Weighted Anderson clusters for a spin-(½, ½, 2, 1, ½) Heisenberg strip with five sites and two squares per cell

Each cell n ∈ ℤ has spins aₙ, bₙ, cₙ, dₙ and fₙ of lengths ½, ½, 2, 1 and ½ (ħ = 1), and

H = Σₙ [aₙ·bₙ + aₙ·cₙ + bₙ·dₙ + bₙ·fₙ + fₙ·bₙ₊₁ + cₙ·dₙ + dₙ·bₙ₊₁].

Bound the ground-state energy per cell, e, by sharing each coupling among its copies in a finite cluster, equally and then optimally.

Gaps and percentage ranges come from the printed, rounded bounds, and the ranges are rounded outwards (lower ends down, upper ends up).

If the translates of K add up to H, then e is at least K's lowest level. All bounds are verified and rounded outwards. On the consecutive sites a₁, b₁, c₁, d₁, f₁, a₂, b₂ (written a₁…b₂), equal shares give

K = (1/2) (a₁·b₁ + a₂·b₂) + a₁·c₁ + b₁·d₁ + b₁·f₁ + f₁·b₂ + c₁·d₁ + d₁·b₂.

The lowest sectors of K begin at −6.60103 for total spin ½ (15 multiplets), −6.375 for 3/2 (25), −5.157 for 5/2 (25) and −2.874 for 7/2 (16). So e ≥ −6.602.

The lowest multiplet has ⟨a₁·b₁⟩ = −0.24 and ⟨a₂·b₂⟩ = −0.42. To first order, moving part of a positive coupling to a copy with a higher mean raises the level. Optimizing and rounding gives

K = a₁·b₁ + a₁·c₁ + b₁·d₁ + b₁·f₁ + f₁·b₂ + c₁·d₁ + d₁·b₂.

The lowest sectors of K begin at −6.563 for total spin ½, −6.563 for 3/2, −5.411 for 5/2 and −3.025 for 7/2. So e ≥ −6.563. These shares leave a₂ out altogether.

Matrix-product states of bond dimension χ give e ≤ −5.711 (χ = 2), −6.175 (χ = 4), −6.231 (χ = 8), −6.239 (χ = 16) and −6.240 (χ = 32 to 48). For 8 of the 12 clusters tried, picked by their results, the table has the lower bound with equal shares, that level's total spin, and the bound with optimized shares. A gap is the distance to −6.240 as a fraction of |e| ≈ 6.240.

cluster | spins | states | equal shares | total spin | gap | optimized | gap | time
d₁…f₂ | 7 | 720 | −6.516 | 1 | 4.4% | −6.516 | 4.4% | 0.01 s
f₁…b₃ | 8 | 960 | −6.571 | 0 | 5.3% | −6.493 | 4.1% | 0.05 s
d₁…a₃ | 8 | 1440 | −6.516 | degenerate | 4.4% | −6.516 | 4.4% | 0.02 s
a₁…c₂ | 8 | 2400 | −6.520 | 5/2 | 4.5% | −6.505 | 4.2% | 0.08 s
b₁…d₂ | 8 | 3600 | −6.542 | 2 | 4.8% | −6.492 | 4.0% | 0.07 s
c₁…f₂ | 8 | 3600 | −6.414 | 1 | 2.8% | −6.413 | 2.8% | 0.06 s
d₁…b₃ | 9 | 2880 | −6.508 | 1 | 4.3% | −6.408 | 2.7% | 0.1 s
a₁…f₂ | 10 | 14400 | −6.429 | 1 | 3.0% | −6.341 | 1.6% | 0.4 s

So −6.341 ≤ e ≤ −6.240. The lower bound comes from the row a₁…f₂, whose shares are listed below. The cluster d₁…a₃, which cuts b₁·d₁, b₁·f₁, c₁·d₁ on the left and a₃·b₃, a₃·c₃, f₂·b₃, d₂·b₃ on the right, leaves an optimized gap of 0.276, which is 1.6 times the 0.173 of c₁…f₂, which cuts a₁·c₁, b₁·d₁, b₁·f₁ on the left and f₂·b₃, d₂·b₃ on the right. On d₁…b₃ optimizing gains 0.100. With the rest kept equal, reweighting aₙ·bₙ alone recovers 66% of the unrounded gain; fₙ·bₙ₊₁ alone, 3%; dₙ·bₙ₊₁ alone, 17% (separate gains need not add up).

On a₁…f₂, the rounded shares below, listed from left to right, prove e ≥ −6.341. At the optimum, some state of the lowest level gives all copies of a term one mean. The means are uncertified.

term | copies' means at equal shares | new shares | common mean at the optimum | trial state
aₙ·bₙ | −0.31, −0.20 | 0.03, 0.97 | −0.253 | −0.259
aₙ·cₙ | −1.42, −1.47 | 0.23, 0.77 | −1.454 | −1.448
bₙ·dₙ | −0.62, −0.41 | 0.39, 0.61 | −0.534 | −0.525
bₙ·fₙ | −0.43, −0.33 | 0.17, 0.83 | −0.372 | −0.358
fₙ·bₙ₊₁ | −0.41 | 1 | −0.391 | −0.358
cₙ·dₙ | −2.67, −2.94 | 0.77, 0.23 | −2.821 | −2.815
dₙ·bₙ₊₁ | −0.63 | 1 | −0.516 | −0.478

The classical energy is −4.75, so fluctuations deepen it by 31.3 to 33.5%. Linear spin-wave theory gives −6.1416, above [−6.341, −6.240].

With coupling J on dₙ·bₙ₊₁, the cluster a₁…b₂ has these rounded best shares. The upper bounds use χ ≤ 16.

J | equal-share bound | shares of aₙ·bₙ | e ≥ | e ≤
0.25 | −6.258 | 1, 0 | −6.205 | −5.954
0.5 | −6.351 | 1, 0 | −6.303 | −6.032
1.5 | −6.918 | 1, 0 | −6.892 | −6.506
2 | −7.282 | 0.75, 0.25 | −7.266 | −6.820